Kerr modes with hopping on an infinite two-leg ladder

The a are boson annihilation operators, with no limit on the numbers n = a†a. H is the sum of h over all shifts of the site numbers by multiples of 2. Enclose the ground-state energy per cell, e₀, for
  (a) h = 3a₁†²a₁² + 2a₂†²a₂² − (8a₁ + 8a₂ + 4a₂†a₁ + a₃†a₁ + a₄†a₂ + h.c.)
  (b) h = −8a₁†a₁ − 8a₂†a₂ + a₁†²a₁² + a₂†²a₂² − (12a₁ + 12a₂ + 2a₂†a₁ + 2a₃†a₁ + 2a₄†a₂ + h.c.)
  (c) h = a₁†a₁ + a₂†a₂ + a₁†²a₁² + a₂†²a₂² − (6a₁ + 6a₂ + 3a₂†a₁ + 6a₃†a₁ + 6a₄†a₂ + h.c.)
  (d) h = 4a₁†a₁ + 4a₂†a₂ + 2a₁†²a₁² + 2a₂†²a₂² − (8a₁ + 8a₂ + 6a₂†a₁ + 3a₃†a₁ + 3a₄†a₂ + h.c.)

(a) With |A|² = A†A, put each term that changes the n's into a square:
  4|a₁ − a₂|² = 4a₁†a₁ + 4a₂†a₂ − (4a₂†a₁ + h.c.)
  |a₁ − a₃|² = a₁†a₁ + a₃†a₃ − (a₃†a₁ + h.c.)
  |a₂ − a₄|² = a₂†a₂ + a₄†a₄ − (a₄†a₂ + h.c.)
  (4/3)|−3 + 2a₁|² = 12 + (16/3)a₁†a₁ − (8a₁ + h.c.)
  (8/15)|−5 + 3a₂|² = 40/3 + (24/5)a₂†a₂ − (8a₂ + h.c.)
Since a†²a² = n(n − 1), what is left, up to shifts, is −76/3 and a function of each whole number n:
  3n₁(n₁ − 1) − (34/3)n₁ ≥ −50/3, at n₁ = 2
  2n₂(n₂ − 1) − (54/5)n₂ ≥ −102/5, at n₂ = 3
The squares are nonnegative, so adding all this gives e₀ ≥ −312/5 = −62.4.

For an upper bound, take coherent states with α = (1.5, 1.5) in every cell, which replace each a and a† by its α. Then ⟨h⟩ = 3·5.0625 + 2·5.0625 − 16·1.5 − 16·1.5 − 8·2.25 − 2·2.25 − 2·2.25 = −49.6875.

Hence −62.4 ≤ e₀ ≤ −49.6875, a gap of 26% of the trial energy's depth below the vacuum (at 0).

(b) Take
  2|a₁ − a₂|² = 2a₁†a₁ + 2a₂†a₂ − (2a₂†a₁ + h.c.)
  2|a₁ − a₃|² = 2a₁†a₁ + 2a₃†a₃ − (2a₃†a₁ + h.c.)
  2|a₂ − a₄|² = 2a₂†a₂ + 2a₄†a₄ − (2a₄†a₂ + h.c.)
  4|−3 + a₁|² = 36 + 4a₁†a₁ − (12a₁ + h.c.)
  4|−3 + a₂|² = 36 + 4a₂†a₂ − (12a₂ + h.c.)
What is left, up to shifts, is −72 and
  n₁(n₁ − 1) − 18n₁ ≥ −90, at n₁ = 9
  n₂(n₂ − 1) − 18n₂ ≥ −90, at n₂ = 9
So e₀ ≥ −252.

For an upper bound, take coherent states with α = (3, 3) in every cell. Then ⟨h⟩ = −8·9 − 8·9 + 81 + 81 − 24·3 − 24·3 − 4·9 − 4·9 − 4·9 = −234.

Hence −252 ≤ e₀ ≤ −234, a gap of 7.7% of the trial energy's depth below the vacuum (at 0).

(c) Take
  3|a₁ − a₂|² = 3a₁†a₁ + 3a₂†a₂ − (3a₂†a₁ + h.c.)
  6|a₁ − a₃|² = 6a₁†a₁ + 6a₃†a₃ − (6a₃†a₁ + h.c.)
  6|a₂ − a₄|² = 6a₂†a₂ + 6a₄†a₄ − (6a₄†a₂ + h.c.)
  2|−3 + a₁|² = 18 + 2a₁†a₁ − (6a₁ + h.c.)
  2|−3 + a₂|² = 18 + 2a₂†a₂ − (6a₂ + h.c.)
What is left, up to shifts, is −36 and
  n₁(n₁ − 1) − 16n₁ ≥ −72, at n₁ = 8
  n₂(n₂ − 1) − 16n₂ ≥ −72, at n₂ = 8
So e₀ ≥ −180.

For an upper bound, take coherent states with α = (3, 3) in every cell. Then ⟨h⟩ = 9 + 9 + 81 + 81 − 12·3 − 12·3 − 6·9 − 12·9 − 12·9 = −162.

Hence −180 ≤ e₀ ≤ −162, a gap of 11% of the trial energy's depth below the vacuum (at 0).

(d) Take
  6|a₁ − a₂|² = 6a₁†a₁ + 6a₂†a₂ − (6a₂†a₁ + h.c.)
  3|a₁ − a₃|² = 3a₁†a₁ + 3a₃†a₃ − (3a₃†a₁ + h.c.)
  3|a₂ − a₄|² = 3a₂†a₂ + 3a₄†a₄ − (3a₄†a₂ + h.c.)
  4|−2 + a₁|² = 16 + 4a₁†a₁ − (8a₁ + h.c.)
  4|−2 + a₂|² = 16 + 4a₂†a₂ − (8a₂ + h.c.)
What is left, up to shifts, is −32 and
  2n₁(n₁ − 1) − 12n₁ ≥ −24, at n₁ = 3
  2n₂(n₂ − 1) − 12n₂ ≥ −24, at n₂ = 3
So e₀ ≥ −80.

For an upper bound, take coherent states with α = (1.8, 1.8) in every cell. Then ⟨h⟩ = 4·3.24 + 4·3.24 + 2·10.4976 + 2·10.4976 − 16·1.8 − 16·1.8 − 12·3.24 − 6·3.24 − 6·3.24 = −67.4496.

Hence −80 ≤ e₀ ≤ −67.4496, a gap of 19% of the trial energy's depth below the vacuum (at 0).